Lowest level of a polyomino of 17 squares with attractive walls

· · A B · ·
· C D E · ·
F G H I J ·
K L M N O P
· · · Q · ·

In the union of these 17 unit squares, a particle has the energy ∫|∇ψ|² + ∮αψ², so that ∂ψ/∂n + αψ = 0 on the boundary. Here α = −0.5 on every wall. Bound the lowest eigenvalue λ, in the continuum. Where is the coarse lower bound's slack?

Bounds are rounded outwards (lower ones down, upper ones up). Gaps come from the printed bounds.

A constant ψ gives λ ≤ (−0.5×22)/17 = −11/17. Along a straight run of squares, the energy per unit probability is at least the lowest level of an interval with the same length and end coefficients.

direction | runs | length | α at the ends | level ≥
along x | AB | 2 | −0.5, −0.5 | −0.596
along x | CDE | 3 | −0.5, −0.5 | −0.436
along x | FGHIJ | 5 | −0.5, −0.5 | −0.318
along x | KLMNOP | 6 | −0.5, −0.5 | −0.293
along x | Q | 1 | −0.5, −0.5 | −1.090
along y | ADHM | 4 | −0.5, −0.5 | −0.360
along y | BEINQ | 5 | −0.5, −0.5 | −0.318
along y | CGL | 3 | −0.5, −0.5 | −0.436
along y | FK, JO | 2 | −0.5, −0.5 | −0.596
along y | P | 1 | −0.5, −0.5 | −1.090

No square's two runs are cheaper than Q's, so slicing gives λ ≥ −1.408.

From above, try a piecewise bilinear ψ with these corner values:

 ·  ·  2  2  2  ·  ·
 ·  2  1  1  2  ·  ·
 2  1  1  1  3  8  ·
 1  1  1  2  4  9 20
 2  1  2  4  6 12 20
 ·  ·  · 10 10  ·  ·

Summed over A to Q, ∫|∇ψ|² = (6 + 4 + 4 + 0 + 16 + 4 + 0 + 4 + 30 + 156 + 4 + 4 + 28 + 48 + 220 + 564 + 160)/6 = 626/3 and ∫ψ² = (84 + 112 + 58 + 36 + 118 + 58 + 36 + 58 + 240 + 1374 + 58 + 58 + 196 + 600 + 2272 + 8652 + 2104)/36 = 8057/18. The integral of ψ² is 1334 where α = −0.5. So λ ≤ −8250/8057 ≤ −1.023.

Hersch's method gives each shared edge its own number p, and adds p∫ψ² over that edge to the energy on one side and −p∫ψ² on the other, which changes nothing in total. Each square then separates into intervals with these Robin coefficients at their ends (α at walls), and λ is at least the lowest square's level. The table gives each interval's two coefficients and its ground state, with rounded constants and coordinates measured within the square, and adds up the exact levels, each rounded down.

square | x ends: ground state | y ends: ground state | level ≥
A | (−0.5, −0.16): cosh(0.857(1−x) − 0.19) | (0.25, −0.5): cosh(0.639y + 0.41) | −0.735 − 0.409 = −1.144
B | (0.16, −0.5): cosh(0.687x + 0.24) | (−0.08, −0.5): cosh(0.814y − 0.099) | −0.472 − 0.663 = −1.135
C | (−0.5, −0.04): cosh(0.793(1−x) − 0.050) | (0.11, −0.5): cosh(0.713y + 0.16) | −0.629 − 0.510 = −1.139
D | (0.04, −0.53): cosh(0.779x + 0.051) | (−0.26, −0.25): cosh(0.730(1−y) − 0.36) | −0.607 − 0.533 = −1.140
E | (0.53, −0.5): sinh(0.482x + 1.5) | (−0.74, 0.08): cosh(0.953(1−y) + 0.084) | −0.233 − 0.908 = −1.141
F | (−0.5, 0.19): cosh(0.671(1−x) + 0.29) | (−0.11, −0.5): cosh(0.830y − 0.13) | −0.451 − 0.690 = −1.141
G | (−0.19, −0.44): cosh(0.827x − 0.23) | (−0.31, −0.11): cosh(0.668(1−y) − 0.17) | −0.684 − 0.447 = −1.131
H | (0.44, −0.67): cosh(0.753x + 0.67) | (−0.61, 0.26): cosh(0.757(1−y) + 0.36) | −0.567 − 0.574 = −1.141
I | (0.67, −1.04): cosh(1.10x + 0.71) | (−0.38, 0.74): sin(0.265(1−y) + 0.34) | −1.205 + 0.070 = −1.135
J | (1.04, −0.5): sin(0.130x + 0.12) | (−0.55, −0.5): cosh(1.07(1−y) − 0.51) | 0.016 − 1.150 = −1.134
K | (−0.5, −0.04): cosh(0.793(1−x) − 0.050) | (−0.5, 0.11): cosh(0.713(1−y) + 0.16) | −0.629 − 0.510 = −1.139
L | (0.04, −0.64): cosh(0.879x + 0.046) | (−0.5, 0.31): cosh(0.606(1−y) + 0.56) | −0.773 − 0.368 = −1.141
M | (0.64, −0.92): cosh(0.976x + 0.79) | (−0.5, 0.61): sinh(0.434(1−y) + 0.89) | −0.953 − 0.189 = −1.142
N | (0.92, −0.56): sinh(0.372x + 0.43) | (−0.88, 0.38): cosh(0.995(1−y) + 0.40) | −0.139 − 0.990 = −1.129
O | (0.56, −0.88): cosh(0.951x + 0.68) | (−0.5, 0.55): sinh(0.470(1−y) + 1.3) | −0.904 − 0.222 = −1.126
P | (0.88, −0.5): sinh(0.231x + 0.27) | (−0.5, −0.5): cosh(1.04y − 0.52) | −0.054 − 1.090 = −1.144
Q | (−0.5, −0.5): cosh(1.04x − 0.52) | (−0.5, 0.88): sinh(0.231(1−y) + 0.27) | −1.090 − 0.054 = −1.144

Hence λ ≥ −1.144, set by A, P and Q. Subdividing tightens this. Each row below uses the optimal p on its grid for the lower bound, and Rayleigh–Ritz with piecewise biquadratic functions for the upper one. Graded parts grow as 1:3:5:… from both ends.

parts per side | numbers p | functions | lower | upper | gap/(−upper) | time
1 | 23 | 91 | −1.139 | −1.113 | 2.3% | 10 ms
2 equal | 114 | 317 | −1.128 | −1.116 | 1.1% | 20 ms
4 graded | 500 | 1177 | −1.1215 | −1.1184 | 0.28% | 40 ms
8 graded | 2088 | 4529 | −1.11951 | −1.11871 | 0.072% | 0.1 s
16 graded | 8528 | 17761 | −1.11897 | −1.11876 | 0.019% | 0.7 s

With undivided squares, the best p makes all 17 levels equal, and their Lagrange multipliers act as probabilities. On the best trial state the 17 inequalities have a total slack of −1.11876 − (−1.139) ≈ 0.020. The shares, uncertified, are:

square | multiplier | trial probability | slack
P | 59.1% | 57.3% | 28.6%
Q | 14.6% | 14.6% | 11.8%
O | 13.2% | 12.8% | 26.2%
J | 6.0% | 6.9% | 11.2%
N | 3.4% | 3.5% | 12.4%
I | 1.1% | 1.3% | 4.1%
M | 0.7% | 0.9% | 2.9%
E | 0.3% | 0.5% | 1.8%
the other nine together | 1.6% | 2.2% | 1.0%